Bounds on ground-state correlations in the Hubbard model on the square lattice at n = 1/2

Spin-½ electrons move on an infinite two-dimensional lattice. The bond vectors, in the lattice basis, are (1,0), (0,1). Each site has four bonds.

  H = −Σ_bonds t T_ij + Σ_sites U d_i,

with T_ij = Σ_σ (c†_iσ c_jσ + h.c.), n_i = n_i↑ + n_i↓ and d_i = n_i↑ n_i↓. Here t = 1 and U = 3. There are n = 1/2 electrons per site, and e is the ground-state energy per site. What can be proved about ⟨d(00)⟩ and ⟨S(00)·S(01)⟩, with S_i the spin at i, and about other local means, in any ground state averaged over the translations and point symmetries of H? Sites are named by position, so 10 is the site at (1,0).

Bounds and proved ranges are rounded outwards (lower ends down, upper ends up), and a tiny safety margin can shift even round values. Percentages and ratios come from the printed numbers.

Averaging also over spin rotations changes none of the means bounded here. The state's expectation values (moments) have the given density, and obey four more kinds of constraint. Minimizing and maximizing a mean over all symmetric moments that do so is a semidefinite program, whose dual certifies the range.

Positivity: ⟨O†O⟩ ≥ 0 for every O on one bond, and for all linear combinations of the following. Operators are taken from windows: those of radius 0 to 2, counted in bonds, around the sites 00 01 hold 2, 8 and 18 sites. The largest supplies c_i; b_i. That of radius 1 supplies S_i; {n_i, n_i²}; c_i c_i; c†_i c_j; c_i c_j; ñ_i c_j; S_i c_j; c†_i c_j c_j; S_i S_j; S_i c_l. Here a pair i, j is a bond; l is two bonds from i; ñ_i = n_i − 1; b_iσ = (2n_i,−σ − 1)c_iσ. Adjoints and all spin components are included. Positivity is also imposed for all O on the sites 00 01 10 11. These involve 684 moments and give e ≥ −1.281.

Energy: a ground state lies below every trial state. Uncorrelated sites, filled at random so as to minimize just the on-site terms, have energy 0. A Hartree–Fock state with no appreciable local spins and about equal densities on all sites gives e ≤ −1.124. Separate strips holding 7/8 of the bonds, in matrix-product states of bond dimension 50, give e ≤ −1.050. So the moments' energy is held below −1.124.

Stationarity: ⟨[H, O]⟩ = 0 for every number-conserving O. A search among O of low degree gave seven independent equations with no new moments, raising the bound to −1.280. An example follows. We write P_ij = c†_i↑ c†_i↓ c_j↓ c_j↑ + h.c., X_ij = Σ_σ (c†_iσ c_jσ + h.c.) n_i,−σ, Y_ij = Σ_σ (c†_iσ c_jσ + h.c.)(n_i,−σ − n_j,−σ)², S_ij = ½ c†_i σ c_j + h.c. (σ being the Pauli matrices) and R_kij = c†_k↑ c†_k↓ (c_i↓ c_j↑ + c_j↓ c_i↑) + h.c.
O = Σ_σ n_i,−σ c†_iσ c_jσ − h.c., with i = 20, j = 10, gives after merging equivalent terms
  4⟨d(10)⟩ − ⟨n(10) n(20)⟩ + 4⟨S(10)·S(20)⟩ + 2⟨P(10,20)⟩ + 1.5⟨Y(10,20)⟩ + 2⟨X(10,21)⟩ + ⟨X(00,20)⟩ − ⟨n(20) T(10,21)⟩ + 4⟨S(20)·S(10,21)⟩ + 2⟨R(20,10,21)⟩ − 0.5⟨n(20) T(10,30)⟩ + 2⟨S(20)·S(10,30)⟩ + ⟨R(20,10,30)⟩ = 0.
Without stationarity, the moments found at the lowest and highest ⟨d(00)⟩ make it −0.65 and 0.80.

Stability: the state is a ground state of H − μN for some chemical potential μ, so ⟨O†[H − μN, O]⟩ ≥ 0. This is imposed for linear combinations of one-site operators from the window of radius 1. Since μ is unknown, they have to conserve N. For Hermitian O it is the sum rule ⟨[O, [H, O]]⟩ ≥ 0:
  O = d(00) gives 4⟨X(00,01)⟩ ≥ 0;
  O = n(00) gives 4⟨T(00,01)⟩ ≥ 0.

The table has the proved ranges as constraints are added, and then as some are weakened again.
constraints | ⟨d(00)⟩ | ⟨S(00)·S(01)⟩ | seconds
single bonds and energy | 0.000 to 0.192 | −0.338 to 0.055 | <0.1
positivity and energy | 0.001 to 0.090 | −0.103 to 0.017 | 10
+ stationarity | 0.008 to 0.070 | −0.096 to 0.016 | 9
+ stability | 0.008 to 0.070 | −0.096 to 0.016 | 9
no energy ceiling | 0.000 to 0.251 | −0.168 to 0.126 | 7
no energy ceiling and no stability | 0.000 to 0.251 | −0.168 to 0.126 | 7
For ⟨d(00)⟩, stationarity narrows the range by 30%. With no ceiling it is 4.0 times as wide. For ⟨S(00)·S(01)⟩, stationarity narrows the range by 6.7%. With no ceiling it is 2.6 times as wide.

With all constraints, the proved ranges are these, beside uncertified values.
mean | bonds apart | proved range | best trial state
⟨d(00)⟩ | 0 | 0.008 to 0.070 | 0.062
⟨T(00,01)⟩ | 1 | 0.575 to 0.697 | 0.656
⟨T(00,20)⟩ | 2 | −0.173 to 0.430 | 0.085
⟨T(00,11)⟩ | 2 | 0.177 to 0.499 | 0.387
⟨S(00)·S(01)⟩ | 1 | −0.096 to 0.016 | −0.040
⟨S(00)·S(11)⟩ | 2 | −0.129 to 0.047 | −0.014
⟨S(00)·S(20)⟩ | 2 | −0.179 to 0.081 | −0.001
⟨n(00) n(01)⟩ | 1 | 0.114 to 0.311 | 0.196
⟨n(00) n(11)⟩ | 2 | 0.084 to 0.403 | 0.231
⟨n(00) n(20)⟩ | 2 | 0.029 to 0.465 | 0.249
⟨P(00,01)⟩ | 1 | −0.029 to 0.103 | 0.054

The sign of the spin correlation is left open for ⟨S(00)·S(01)⟩, ⟨S(00)·S(11)⟩ and ⟨S(00)·S(20)⟩. The energy itself is known to 14% of the 1.124 gained over the uncorrelated sites: −1.280 ≤ e ≤ −1.124.